Is the CCSD density matrix that of any state? H₂BNHCHCH₂ with C2–N at 2 Å, (8e, 8o)

The model geometry is planar Cs, with these bond lengths in Å: C1–C2 1.33; C2–N 1.38; B–N 1.39; C1–H1 1.07; C1–H2 1.08; C2–H3 1.08; N–H4 1.01; B–H5 1.17; B–H6 1.17. Angles: N–C2–C1 124°, B–N–C2 127°, H3–C2–C1 122°, H1–C1–C2 121°, H2–C1–C2 122°, H4–N–C2 112°, H5–B–N 119°, H6–B–N 119°. Dihedrals: B–N–C2–C1 180°, N–C2–C1–H1 180°, H5–B–N–C2 0°. From there C2–N is set to 2 Å, the pieces moving rigidly. H is the Coulomb Hamiltonian of 8 electrons in the 8 natural orbitals of a ¹A′ CASSCF/6-31G solution, with 11 inner orbitals (11 a′) kept full. This finite model is defined by its integrals in double precision, and its lower bounds say nothing about the continuum.

Orbitals (Cs labels; main atomic weights):
1 (a′): σ(C1–H2); H2 1s 43%, C1 2p 42%
2 (a″): π(B–N); N 2p 79%, B 2p 19%
3 (a′): σ(C2–N); N 2p 49%, C2 2p 32%
4 (a″): π(C1–C2); C1 2p 51%, C2 2p 49%
5 (a″): π*(C1–C2); C2 2p 50%, C1 2p 49%
6 (a′): σ*(C2–N); C2 2p 42%, N 2p 33%
7 (a″): π*(B–N); B 2p 58%, N 2p 17%, non-valence 25%
8 (a′): σ*(C1–H2); H2 1s 54%, C1 2p 26%

The determinant Φ with occupations |22220000⟩ lies at −158.1966 hartree. E is H's lowest singlet eigenvalue, in millihartree (mEh) from there, and −E will be called the correlation energy. Which positivity conditions do the CCSD moments break, and does that take the CCSD energy below E?

Energy bounds are rounded outwards (lower ones down, upper ones up), and the Hartree–Fock, MP2, CCSD and CCSD(T) energies towards E. The bounds' gaps, and the percentages that follow, come from the printed numbers.

⟨H⟩ is linear in the one- and two-electron density matrices (the moments), so its minimum under conditions that every state obeys is a lower bound, here certified in interval arithmetic. The minimizing moments are called the optimum. With annihilators a, occupations n = a†a and their total N, ⟨B†B⟩ ≥ 0 for any linear combination B of monomials aa (D), a†a† (Q) or a†a (G). For aaa (T1) or a†aa (T2), the three-electron terms cancel in ⟨B†B + BB†⟩ ≥ 0. The moments are spin-invariant, and obey the sum rules ⟨X(N − 8)⟩ = ⟨XS_z⟩ = 0 for X = 1 or a†a.

Full CI (900 ¹A′ functions) gives a state Ψ with the leading weights |22220000⟩ 0.883, |22202000⟩ 0.041, |22020200⟩ 0.036, |20220020⟩ 0.0096, |21120110⟩ 0.0073, |02220002⟩ 0.0071. Ψ proves E ≤ −122.180 and is numerically exact, so a lower bound's gap to that is its own slack. MP2, CCSD (iterated from the CISD amplitudes) and CCSD(T) are floating-point values for the same H, on the restricted Hartree–Fock solution that Φ relaxes to. Its HOMO–LUMO gap is 0.60 hartree. In mEh from Φ, it lies at −0.119, MP2 at −82.926, CCSD at −121.531 and CCSD(T) at −121.813.

The CCSD moments are symmetrized matrix elements between its left (Λ) and right states. They obey the sum rules and give its energy, but since the two states differ, squares need not be positive. Like the optima, they are uncertified. In this selection, n with no arrow counts both spins, and S is an orbital's spin.
rounded mean of | Ψ | CCSD | DQG+T1+T2 | DQG
n₁ | 1.981 | 1.981 | 1.981 | 1.978
n₂ | 1.966 | 1.967 | 1.965 | 1.960
n₃ | 1.906 | 1.908 | 1.906 | 1.897
n₄ | 1.903 | 1.903 | 1.902 | 1.894
n₅ | 0.098 | 0.098 | 0.099 | 0.106
n₆ | 0.095 | 0.093 | 0.096 | 0.106
n₇ | 0.032 | 0.031 | 0.033 | 0.037
n₈ | 0.019 | 0.019 | 0.019 | 0.021
a†₅↑a†₅↓a₄↓a₄↑ | −0.205 | −0.205 | −0.205 | −0.211
a†₆↑a†₆↓a₃↓a₃↑ | −0.193 | −0.193 | −0.193 | −0.203
a†₇↑a†₇↓a₂↓a₂↑ | −0.104 | −0.103 | −0.104 | −0.114
S₃·S₆ | −0.006 | −0.005 | −0.005 | −0.006
S₂·S₇ | −0.004 | −0.004 | −0.004 | −0.005

An eigenvalue is the least value of a condition's mean square over B with coefficients of norm 1. For the CCSD moments:
condition | eigenvalue | its operator B
D | −0.00024 | 0.73 a₆↓a₆↑ − 0.51 a₅↓a₅↑ − 0.38 a₇↓a₇↑ + 0.14 a₃↓a₃↑ + 0.11 a₈↓a₈↑ + …
Q | −0.00027 | 0.78 a†₃↑a†₃↓ − 0.54 a†₄↑a†₄↓ − 0.22 a†₂↑a†₂↓ + 0.15 a†₆↑a†₆↓ − 0.11 a†₅↑a†₅↓ + …
G | −0.00044 | 0.50 a†₃↑a₆↑ − 0.50 a†₃↓a₆↓ + 0.45 a†₄↑a₅↑ − 0.45 a†₄↓a₅↓ + 0.11 a†₂↑a₇↑ + …
T1 | above −10⁻⁵ | –
T2 | −0.00031 | 0.45 n₅↓a₅↑ − 0.43 n₄↑a₅↑ − 0.31 n₄↓a₅↑ + 0.26 a†₅↓a₄↓a₄↑ + 0.20 n₇↓a₅↑ + …

CCSD violates D, for example on orbitals 3 [σ(C2–N)], 6 [σ*(C2–N)] and 7 [π*(B–N)]. Take B₁ = a₃↓a₃↑, B₂ = a₆↓a₆↑ and B₃ = a₇↓a₇↑.
rounded mean of | Ψ | CCSD
B₁†B₁ = n₃↑n₃↓ | 0.94627 | 0.94688
B₂†B₂ = n₆↑n₆↓ | 0.04020 | 0.03951
B₃†B₃ = n₇↑n₇↓ | 0.01139 | 0.01105
B₁†B₂ = a†₃↑a†₃↓a₆↓a₆↑ | −0.19327 | −0.19286
B₁†B₃ = a†₃↑a†₃↓a₇↓a₇↑ | −0.00532 | −0.00510
B₂†B₃ = a†₆↑a†₆↓a₇↓a₇↑ | 0.00282 | 0.00285
For B = B₁ + 5B₂ − B₃, the last column gives ⟨B†B⟩ = 0.94688 + 25×0.03951 + 0.01105 − 10×0.19286 + 2×0.00510 − 10×0.00285 = −0.00122, against 0.01240 in Ψ.

CCSD violates Q, for example on orbitals 3 [σ(C2–N)] and 6 [σ*(C2–N)]. Take B₁ = a†₆↑a†₆↓ and B₂ = a†₃↑a†₃↓.
rounded mean of | Ψ | CCSD
B₁†B₁ = (1−n₆↑)(1−n₆↓) = 1 − n₆↑ − n₆↓ + n₆↑n₆↓ | 0.94554 | 0.94628
B₂†B₂ = (1−n₃↑)(1−n₃↓) = 1 − n₃↑ − n₃↓ + n₃↑n₃↓ | 0.03983 | 0.03919
B₁†B₂ = a₆↓a₆↑a†₃↑a†₃↓ = a†₃↑a†₃↓a₆↓a₆↑ | −0.19327 | −0.19286
In the last column the cross term's size exceeds the Cauchy–Schwarz limit √(0.94628×0.03919) = 0.19257. For B = B₁ + 5B₂, ⟨B†B⟩ = 0.94628 + 25×0.03919 − 10×0.19286 = −0.00257, against 0.00859 in Ψ.

CCSD violates G, for example on orbitals 2 [π(B–N)], 3 [σ(C2–N)], 4 [π(C1–C2)], 6 [σ*(C2–N)] and 7 [π*(B–N)]. Take B₁ = a†₆↑a₂↓, B₂ = a†₆↑a₄↓ and B₃ = a†₃↑a₇↓.
rounded mean of | Ψ | CCSD
B₁†B₁ = n₂↓(1−n₆↑) = n₂↓ − n₂↓n₆↑ | 0.940162 | 0.940386
B₂†B₂ = n₄↓(1−n₆↑) = n₄↓ − n₄↓n₆↑ | 0.907732 | 0.906333
B₃†B₃ = (1−n₃↑)n₇↓ = n₇↓ − n₃↑n₇↓ | 0.003566 | 0.002676
B₁†B₂ = (1 − n₆↑)a†₂↓a₄↓ | 0.000374 | −0.000023
B₁†B₃ = a†₂↓a₆↑a†₃↑a₇↓ = a†₂↓a†₃↑a₇↓a₆↑ | −0.050538 | −0.049876
B₂†B₃ = a†₄↓a₆↑a†₃↑a₇↓ = −a†₃↑a†₄↓a₇↓a₆↑ | 0.007737 | 0.007516
For B = 5B₁ − B₂ + 91B₃, the last column gives ⟨B†B⟩ = 25×0.940386 + 0.906333 + 8281×0.002676 + 10×0.000023 − 910×0.049876 − 182×0.007516 = −0.178903, against 6.540374 in Ψ.

The lower bounds L are:
conditions | L | gap over −E | seconds
DQ | −1280.992 | 948% | 0.1
DQG | −132.437 | 8.4% | 0.2
DQG+T1 | −125.104 | 2.4% | 0.5
DQG+T1+T2 | −122.708 | 0.43% | 3.9
Each comes with an identity ⟨H⟩ − L = a sum of squares, which holds for any moments that obey the sum rules. Split by condition, the certificates found give, in mEh:
certificate | moments | D | Q | G | T1 | T2 | rounding | ⟨H⟩ − L
DQ | Ψ | 554.169 | 604.642 | – | – | – | 0.001 | 1158.812
DQ | CCSD | 554.297 | 605.164 | – | – | – | 0.000 | 1159.461
DQG | Ψ | 1.246 | 0.724 | 8.285 | – | – | 0.002 | 10.257
DQG | CCSD | 1.204 | 0.743 | 8.958 | – | – | 0.001 | 10.906
DQG+T1 | Ψ | 0.165 | 0.145 | 1.797 | 0.815 | – | 0.002 | 2.924
DQG+T1 | CCSD | 0.103 | 0.011 | 2.564 | 0.894 | – | 0.001 | 3.573
DQG+T1+T2 | Ψ | 0.006 | 0.007 | 0.307 | 0.006 | 0.202 | 0.000 | 0.528
DQG+T1+T2 | CCSD | 0.007 | 0.002 | 0.655 | 0.007 | 0.507 | −0.001 | 1.177

CCSD is at least 0.649 mEh above E (about 0.53% of −E), although no state has its moments. CCSD(T) is at least 0.367 mEh above E (about 0.30% of −E). MP2 is at least 39.254 mEh above E (about 32% of −E).